Inner projections for two particles on a sphere around a magnetic monopole, with inverse-quartic repulsion

Two charged particles on a sphere that is pierced evenly by one flux quantum have H = ½(π₁² + π₂²) + V, with V = 20/r⁴ along the chord r, for unit radius. The π are kinetic momenta, every Landau level is kept, and there is no Zeeman term. E is the second level with total angular momentum 0, whose states are spatially antisymmetric.

Bounds are rounded outwards (lower ones down, upper ones up). Gaps come from the printed numbers.

Write the state as f(r) times the free state in the lowest Landau level. On f, H = 1/2 + K + V, and means ⟨…⟩ have the weight r³ on [0, 2]. Here Krᵏ = ¼k(k + 4) rᵏ − k(k + 2) rᵏ⁻², so Kr = −3/r + (5/4)r, Kr² = −8 + 3r² and Kr³ = −15r + (21/4)r³. Its levels are 0, 3, 8, 15, 24, … ⟨Krᵏ⟩ = 0 and ⟨r⟩ = 8/5 give ⟨r⁻¹⟩ = 2/3, ⟨r²⟩ = 8/3, ⟨r³⟩ = 32/7, ⟨r⁴⟩ = 8, ⟨r⁵⟩ = 128/9, ⟨r⁶⟩ = 128/5, ⟨r⁷⟩ = 512/11, ⟨r⁸⟩ = 256/3, ⟨r⁹⟩ = 2048/13 and ⟨r¹⁰⟩ = 2048/7.

Schwarz's inequality gives V ≥ |g⟩⟨g|/⟨g²/V⟩ for any g. Choosing g = (K − ε)f makes this weaker repulsion solvable: it lifts as many of K's levels above ε as the quadratic form G = ⟨fg⟩ + ⟨g²/V⟩ has negative directions. Try f = 1 − (3/8)r², with Kf = 3 − (9/8)r² and 1/V = r⁴/20:
⟨f²⟩ = ⟨1 − (3/4)r² + (9/64)r⁴⟩ = 1 − 2 + 9/8 = 1/8
⟨r⁴f²⟩ = ⟨r⁴ − (3/4)r⁶ + (9/64)r⁸⟩ = 8 − 96/5 + 12 = 4/5.
So G = (1/25)(ε − 3)² − (1/8)(ε − 3), negative from 3.000 to 6.125. Hence E − 1/2 ≥ 6.125.

At ε = 8.84, two of three levels must be lifted:
f = 1 − 0.004886r − 1.052r² + 0.4084r³
g ≈ 0.014658/r − 0.424 − 6.08892r + 6.14368r² − 1.46616r³ (used unrounded)
⟨fg⟩ ≈ −0.1081
⟨g²/V⟩ ≈ 0.07007;
f = 1 − 5.97r + 7.649r² − 2.562r³
g = 17.91/r − 70.032 + 83.7423r − 44.67016r² + 9.19758r³
⟨fg⟩ ≈ −0.569384
⟨g²/V⟩ ≈ 0.569068.
G ≈ [[−0.03803, −5.53×10⁻⁵], [−5.53×10⁻⁵, −0.000316]] is negative definite, so E − 1/2 ≥ 8.84. Bazley's projection on 2, 3, 4, 8 and 16 of K's eigenfunctions gives 8.000, 8.813, 9.012, 9.05477 and 9.05493808.

Building f from the first n of 1, r, r², …, with Rayleigh–Ritz in r, r², r³, …, encloses E − 1/2. Gaps are relative to V's shift of this level, about 6.05.
n | lower | upper | gap | time
3 | 7.99 | 10.53 | 42% | 20 ms
4 | 8.84 | 9.08 | 4.0% | 20 ms
6 | 9.05458 | 9.05550 | 0.015% | 30 ms
8 | 9.05488 | 9.05504 | 0.0026% | 30 ms
12 | 9.05493809 | 9.05493868 | 9.8×10⁻⁶% | 70 ms
16 | 9.0549382623 | 9.0549382681 | 9.6×10⁻⁸% | 0.13 s
So 9.5549382623 ≤ E ≤ 9.5549382681.